70 bosons on Haldane's sphere at 2l = 12 with softened Coulomb repulsion

N = 70 bosons share the 13 orbitals of one Landau level on a sphere, a finite shell with l = 6. That is the value 2l = (1/5) N − 2 of the Read–Rezayi ν = 5 state. With n_m the number of pairs of angular momentum 2l − m (m even), and Haldane's pseudopotentials V_m as coefficients,
H = 0.5736 n₀ + 0.3438 n₂ + 0.2725 n₄ + 0.239 n₆ + 0.221 n₈ + 0.2114 n₁₀ + 0.2076 n₁₂.
These are the rounded values for 1/√(r² + 1) (in units of e²/εℓ) in the n = 0 Landau level, with r the chord in magnetic lengths ℓ and radius √6. There is no neutralizing background. Bound the ground-state energy E.

Bounds are rounded outwards (lower ones down, upper ones up), and the certificate's constant down. Gaps come from the printed numbers.

The 7 numbers n_m ≥ 0 sum to 2415. Spread evenly over the pair states they give 863.90, the mean energy of all 8.3×10¹³ states. The occupations 0 20 0 0 0 0 30 0 0 0 0 20 0 of the L_z orbitals give E ≤ 803.23. An unrestricted condensate (0.1 s) gives E ≤ 805.90. Gaps to the best upper bound are given as shares of the 60.67 gained below that mean.

Minimizing ⟨H⟩ over mean n_m, under conditions that every state obeys, bounds E from below. The rank-k density multipole has the square G_k = 70 + 2 Σ R_k(m) n_m ≥ 0, where the 6j symbol in R_k(m) = 13(−1)^m{6 6 12−m; 6 6 k} makes it a polynomial in x = (12 − m)(13 − m)/84 − 1: R₁ = x, R₂ = (84 x² + x − 28)/55.
With G₁ alone, the minimum 706.94 has n₂ ≈ 685.26 and n₄ ≈ 1729.74, where R₁ ≈ 0.310, −0.143 and G₁ = 0. Dually, with rounded multipliers, every V_m ≥ 0.2950 + 0.1576 R₁, and Σ R_k n_m ≥ −35, so E ≥ 2415·0.2950 − 35·0.1576 ≥ 706.90.
With G₁ and G₂ alone, the minimum 750.73 has n₀ = 245/23, n₂ ≈ 1802.35 and n₁₂ = 602, where R₂ ≈ 0.629, −0.357, 1.000 and G₁ = G₂ = 0. Dually, again with rounded multipliers, every V_m ≥ 0.3156 + 0.2193 R₁ + 0.1113 R₂, so E ≥ 2415·0.3156 − 35·0.3306 ≥ 750.60.
With G₁, …, G₃ alone, the minimum 792.38 has n₀ ≈ 347.84, n₂ ≈ 1030.75, n₆ ≈ 524.78 and n₈ ≈ 511.62, where R₃ ≈ 0.393, −0.429, 0.455, 0.062 and G₁ = G₂ = G₃ = 0.
With G₁, …, G₄ alone, the minimum 794.33 has n₀ ≈ 370.10, n₂ ≈ 950.80, n₆ ≈ 870.45, n₈ = 882/17 and n₁₂ ≈ 171.77, where R₄ ≈ 0.208, −0.034, −0.267, −0.367, 1.000 and G₁ = G₂ = G₃ = G₄ = 0.
Each row gives the bound, and the multipole that its minimum violates most, both from unrounded n_m.
conditions | E ≥ | gap | worst multipole | time
G_k, k ≤ 1 | 706.94 | 159% | G₂ = −2082 | <1 ms
G_k, k ≤ 2 | 750.73 | 87% | G₃ = −2671 | <1 ms
G_k, k ≤ 3 | 792.38 | 18% | G₄ = −511 | <1 ms
G_k, k ≤ 4 | 794.33 | 15% | all ≥ 0 | <1 ms
Onsager's choice, subtracting the potential's own multipole expansion, gives 792.95 (gap 17%).

A rounded certificate for the full linear program subtracts
0.096 G₁ + 0.047 G₂ + 0.018 G₃ + 0.004 G₄
from H, leaving the constant −11.550000 and pair energies ≥ 0.333593. So E ≥ 2415·0.333593 − 11.550000 ≥ 794.07. The best trial state's excess of 9.16 over that sits, by unrounded values, in G₁ (48%), G₂ (29%) and G₃ (14%), with the other 9% in smaller terms. The unrounded certificate, which isn't printed, proves the stronger 794.33.

In all, 794.33 ≤ E ≤ 803.23, with the lower bound from the unrounded certificate.

The mean n_m at each optimum, and the structure factor from all the unrounded n_m (uncertified):
m | x | spread evenly | linear program | best trial
0 | 0.86 | 663.46 | 370.10 | 412.53
2 | 0.31 | 557.31 | 950.80 | 870.50
4 | −0.14 | 451.15 | 0 | 119.66
6 | −0.50 | 345.00 | 870.45 | 730.09
8 | −0.76 | 238.85 | 51.88 | 96.29
10 | −0.93 | 132.69 | 0 | 90.94
12 | −1.00 | 26.54 | 171.77 | 95.00
G_k/70 for k = 1, …, 12, linear program: 0, 0, 0, 0, 2.51, 26.14, 1.70, 1.59, 0.76, 16.22, 1.92, 7.06.
Best trial: 0.66, 0.81, 1.00, 0.89, 4.41, 19.75, 4.66, 0.93, 4.09, 11.83, 4.00, 6.64.

Adding ⟨H⟩ ≤ 803.23 and extremizing each quantity proves that every ground state has 370.09 ≤ ⟨n₀⟩ ≤ 477.02, 425.36 ≤ ⟨n₂⟩ ≤ 966.95, ⟨G₆⟩ ≤ 1923.16 and G₁ ≤ 92.6. As L(L + 1) = 42 G₁, its angular momentum is L ≤ 61, out of a possible 420.